Random isotopes in a harmonic square bilayer: the zero-point energy

Atoms of mass 1 on the infinite square bilayer (one layer directly above the other) have one displacement x each. A site has 4 in-plane bonds and 1 interlayer bond. A bond costs ½K(x_i − x_j)², with K = 1 (in-plane) and 2 (interlayer). Independently, with probability 1/2, each atom has its mass multiplied by 9.
Bound the quantum ground-state energy per atom, e, with ħ = 1.

Bounds and ranges, including those in percent, are rounded outwards (lower ends down, upper ends up). Gaps and other percentages come from the printed bounds.

Let ξ = 1 or 1/9 be the factor on an atom's inverse mass, so that ξ_k = ⟨ξᵏ⟩ = 5/9, 41/81, 365/729, 3281/6561, 29525/59049. With D the force-constant matrix in mass-weighted coordinates, e = ½ tr √D per atom. This is 1.18033 to 1.18037 if every ξ = 1, and 0.39344 to 0.39346 if every ξ = 1/9. It is jointly concave in the ξ's and, as a trace norm, jointly convex in their square roots. By Jensen's inequality, the uniform crystal with ξ = 5/9 gives e ≤ 0.8798, and that with ξ = 4/9 = ⟨√ξ⟩² gives e ≥ 0.7868. The latter is also the energy of two pure domains, up to rounding.

At most μ₀ = 1 mode per atom can have ω > 0. The moments μ_k = tr Dᵏ per atom are sums over closed walks on the atoms. Staying has the weight 6/m, and stepping along a bond −K/m. Using one atom j times brings a factor ξ_j:
μ₁ = 6ξ₁ = 10/3
μ₂ = 36ξ₂ + 8ξ₁² = 1676/81
μ₃ = 216ξ₃ + 144ξ₁ξ₂ = 12040/81
μ₄ = 1296ξ₄ + 1152ξ₁ξ₃ + 596ξ₂² + 88ξ₁²ξ₂ + 40ξ₁⁴ = 7471652/6561
μ₅ = 7776ξ₅ + 8640ξ₁ξ₄ + 9240ξ₂ξ₃ + 1320ξ₁²ξ₃ + 1320ξ₁ξ₂² + 1200ξ₁³ξ₂ ≈ 9126.180

Now 2e sums ω over the modes, and μ_k sums ω²ᵏ. By Hölder's inequality, e ≤ ½√(μ₀μ₁) ≤ 0.9129 and e ≥ ½√(μ₁³/μ₂) ≥ 0.6689. Polynomials that are nonnegative for ω ≥ 0 and have no odd power beyond ω, summed over the modes, do better:
(ω − 1)²(ω − 2.5)²(ω² + 7ω + 14.75) = ω⁶ − 17ω⁴ + 138.1875ω² − 214.375ω + 92.1875 ≥ 0, so 428.75e ≤ 92.1875μ₀ + 138.1875μ₁ − 17μ₂ + μ₃, or e ≤ 0.8157.
ω(ω − 2)²(ω − 3)²(31ω³ + 310ω² + 1111ω + 1500) = 31ω⁸ − 842ω⁶ + 8623ω⁴ − 50004ω² + 54000ω ≥ 0, so 108000e ≥ 50004μ₁ − 8623μ₂ + 842μ₃ − 31μ₄, or e ≥ 0.7232.

Such polynomials with n double roots need the moments up to μ_2n, and the best roots are Gauss nodes. The moments are exact, from an expansion in the fluctuations of ξ with the listed number of terms.
n | μ_2n/μ_(2n−1) | terms | e ≥ | e ≤ | gap/upper bound | seconds from n − 1 to n
2 | 7.66 | 353 | 0.730 | 0.811 | 10% | 0.003
3 | 8.30 | 2421 | 0.7668 | 0.7969 | 3.8% | 0.01
4 | 8.74 | 15398 | 0.7815 | 0.7944 | 1.6% | 0.04
5 | 9.05 | 93954 | 0.7856 | 0.7933 | 0.97% | 0.3
6 | 9.28 | 562090 | 0.7872 | 0.7925 | 0.67% | 2
7 | 9.45 | 3301902 | 0.7885 | 0.7920 | 0.44% | 13
In all, 0.7885 ≤ e ≤ 0.7920.

The random mixture lies 0.2% to 0.7% above two pure domains, so zero-point motion strictly favours demixing. At other probabilities, with n = 6 or the domains for the lower bound:
probability | μ₁ | μ₂ | e ≥ | e ≤ | excess over domains
0.1 | 82/15 | 39.085 | 1.10164 (domains) | 1.10404 | at most 0.22%
0.25 | 14/3 | 2588/81 | 0.9841 | 0.9881 | 0.04% to 0.46%
0.75 | 2 | 92/9 | 0.5901 (domains) | 0.5944 | at most 0.72%
0.9 | 1.2 | 4.32 | 0.47212 (domains) | 0.47476 | at most 0.56%